Boundary terms in a cluster bound for the spinless model with two repulsions on the body-centred cubic lattice at n = 1/2

Spinless fermions move on an infinite three-dimensional lattice. The bond vectors, in the lattice basis, are of two types:
  α: (1,0,0), (0,1,0), (0,0,1), (1,1,1), with t = 1, V = 1
  β (farther pairs): (1,1,0), (1,0,1), (0,1,1), with t = 0, V = 0.25
Each site has 14 bonds.

  H = Σ_bonds [−t T_ij + V q_i q_j],

with T_ij = c†_i c_j + h.c. and q_i = n_i − ½. There are n = 1/2 fermions per site, and e is the ground-state energy per site.

Take the cluster 000 001 002 011 012 101 102 111 112, with sites numbered 1 to 9 in that order. Sites are named by position, so 100 is the site at (1,0,0). Which equalities between the means of equivalent operators raise its lower bound on e most, once the weights of H's own terms are optimized?

Bounds are rounded outwards (lower ones down, upper ones up). Gaps and percentages come from the printed numbers.

Averaging a ground state over the lattice's symmetries keeps its energy and gives equivalent terms equal means. So if a cluster operator h has the same total coefficient, for each type of term, as one cell of H, then e = ⟨h⟩, which is at least the lowest level λ of h over all sectors of particle number. Particle–hole symmetry makes a chemical potential unnecessary. A cluster's means refer to the lowest state of h, or to a mixture if there are several. The cluster has the bonds α 12 18 23 24 26 29 35 37 45 48 59 67 68 79 89, β 14 16 25 27 28 39 49 69. Equal weights give
  h = −(4/15)(T_12 + T_18 + T_23 + T_24 + T_26 + T_29 + T_35 + T_37 + T_45 + T_48 + T_59 + T_67 + T_68 + T_79 + T_89) + (4/15)(q_1 q_2 + q_1 q_8 + q_2 q_3 + q_2 q_4 + q_2 q_6 + q_2 q_9 + q_3 q_5 + q_3 q_7 + q_4 q_5 + q_4 q_8 + q_5 q_9 + q_6 q_7 + q_6 q_8 + q_7 q_9 + q_8 q_9) + (3/32)(q_1 q_4 + q_1 q_6 + q_2 q_5 + q_2 q_7 + q_2 q_8 + q_3 q_9 + q_4 q_9 + q_6 q_9),
and e ≥ −1.9445. The largest sector has 126 states. Some of the means that should agree are (uncertified)
  T_12 0.594, T_18 0.369, T_23 0.494, T_24 0.248, T_29 −0.079, T_35 0.405, T_45 0.566, T_48 0.384, T_59 0.436, T_89 0.413;
  q_1 q_2 −0.152, q_1 q_8 −0.099, q_2 q_3 −0.124, q_2 q_4 −0.081, q_2 q_9 −0.074, q_3 q_5 −0.100, q_4 q_5 −0.131, q_4 q_8 −0.098, q_5 q_9 −0.105, q_8 q_9 −0.109;
  q_1 q_4 0.053, q_2 q_5 0.051, q_2 q_8 0.053, q_3 q_9 0.065, q_4 q_9 0.067.
The optimized weights round to
  h = −0.49 T_12 − 0.42 T_18 − 0.14 T_23 − 1.02(T_24 + T_26)/2 − 0.51 T_29 − 0.06(T_35 + T_37)/2 − 0.04(T_45 + T_67)/2 − 0.85(T_48 + T_68)/2 − 0.07(T_59 + T_79)/2 − 0.4 T_89 + 0.38 q_1 q_2 + 0.03 q_1 q_8 + 0.38 q_2 q_3 + 0.89(q_2 q_4 + q_2 q_6)/2 + 0.86 q_2 q_9 + 0.06(q_3 q_5 + q_3 q_7)/2 + 0.29(q_4 q_5 + q_6 q_7)/2 + 0.26(q_4 q_8 + q_6 q_8)/2 + 0.42(q_5 q_9 + q_7 q_9)/2 + 0.43 q_8 q_9 + 0.3(q_1 q_4 + q_1 q_6)/2 + 0.34(q_2 q_5 + q_2 q_7)/2 − 1.06 q_2 q_8 + 0.4 q_3 q_9 + 0.77(q_4 q_9 + q_6 q_9)/2.
With 0, 1, 2, … fermions the lowest levels are about 1.19, −0.91, −1.61, −1.763, −1.768, −1.768, −1.763, −1.61, −0.91, 1.19. The proved minimum gives e ≥ −1.7679. A separate certificate, not shown, has less rounded coefficients, and its own minimum over all particle numbers gives −1.7647.

Upper bounds come from trial states. Uncorrelated sites, filled at random, have energy 0. A Hartree–Fock state in a doubled cell (densities that differ by up to 0.77 on equivalent sites) gives e ≤ −1.3224. Separate rods holding 4/7 of the bonds, in matrix-product states of bond dimension 50, give e ≤ −1.0083. A gap is the distance from a lower bound to −1.3224, relative to the energy 1.3224 gained over the uncorrelated sites.

If operators F and G are equivalent in the lattice, a multiple of F − G may be added to h, and the best one forces ⟨F⟩ = ⟨G⟩. Below, operators are averaged over the permutations generated by (4 6)(5 7). For the five types of operator whose means disagree most, among simple ones on up to three orbitals, imposing just the most violated relation gives
  T_15 − T_47, with mean 0.087: e ≥ −1.7642;
  q_4 T_28 − q_4 T_25, with mean 0.067: e ≥ −1.7475;
  q_4 T_57 − q_1 T_58, with mean 0.065: e ≥ −1.7581;
  q_8 T_25 − q_5 T_28, with mean 0.060: e ≥ −1.7470;
  q_3 T_28 − q_1 T_25, with mean 0.054: e ≥ −1.7535.
Each step below makes such trials and keeps the best, reoptimizing all coefficients. An arrow is a translation, and ~ another symmetry.
step | F | G | their sites | ⟨F⟩, ⟨G⟩ before | both after | lower bound | its rise as a share of the starting gap
1 | q_8 T_25 | q_5 T_28 | 111 001 012 ~ 012 001 111 | −0.010, −0.070 | −0.030 | −1.7470 | 4.0%
2 | q_1 T_28 | q_8 T_14 | 000 001 111 ~ 111 000 011 | 0.030, −0.028 | −0.006 | −1.7300 | 3.8%
3 | q_4 T_28 | q_3 T_25 | 011 001 111 ~ 002 001 012 | 0.026, −0.031 | 0.007 | −1.7187 | 2.6%
4 | q_9 T_28 | q_9 T_25 | 112 001 111 ~ 112 001 012 | 0.017, −0.034 | −0.001 | −1.7120 | 1.5%
5 | q_1 T_46 | q_2 T_57 | 000 011 101 → 001 012 102 | 0.024, −0.051 | −0.006 | −1.7073 | 1.1%
6 | q_3 T_28 | q_5 T_14 | 002 001 111 ~ 012 000 011 | 0.122, 0.038 | 0.103 | −1.7034 | 0.9%
7 | q_4 T_28 | q_5 T_49 | 011 001 111 ~ 012 011 112 | 0.007, −0.038 | 0.004 | −1.6980 | 1.2%
8 | q_9 T_57 | q_9 T_58 | 112 012 102 ~ 112 012 111 | −0.021, −0.083 | −0.071 | −1.6941 | 0.9%
9 | q_5 T_49 | q_2 T_39 | 012 011 112 ~ 001 002 112 | 0.002, −0.034 | −0.001 | −1.6910 | 0.7%

At step 2 the largest mismatch, 0.080 between T_15 and T_47, would have gained 0.0009, against 0.0170 for the one kept.

Optimizing the weights of H's terms imposes 22 relations and gives −1.7647. Whole families add to that:
family | more relations | lower bound | share of that gap closed
+ q_k T_ij | 53 | −1.6601 | 24%
+ q_i q_j | 6 | −1.7521 | 2.8%
+ T_ij | 2 | −1.7642 | 0.1%
+ the families on up to two orbitals together | 8 | −1.7521 | 2.8%
+ the families on up to three orbitals together | 61 | −1.6547 | 25%
The single families' largest mismatches at the optimized weights are q_4 T_28 0.036 against q_4 T_25 −0.031; q_3 q_4 0.113 against q_5 q_8 0.078; T_15 −0.280 against T_47 −0.367.
The last row took 10 s from a warm start, and the nine chosen relations reach 67% of its gain over their starting point.

The gap 0.3323 of the best bound splits among the terms of H by the difference of their uncertified means:
term | coefficient per site | mean in the bound | in the best trial state | part of the gap
T_ij on α bonds | −4 | 0.328 | 0.201 | 0.508
q_i q_j on α bonds | 4 | −0.096 | −0.157 | −0.244
q_i q_j on β bonds | 0.75 | 0.054 | 0.145 | 0.068

Result: −1.6547 ≤ e ≤ −1.3224, a gap of 25%. The lower bound comes from adding the families on up to three orbitals together, by a separate certificate that is not shown.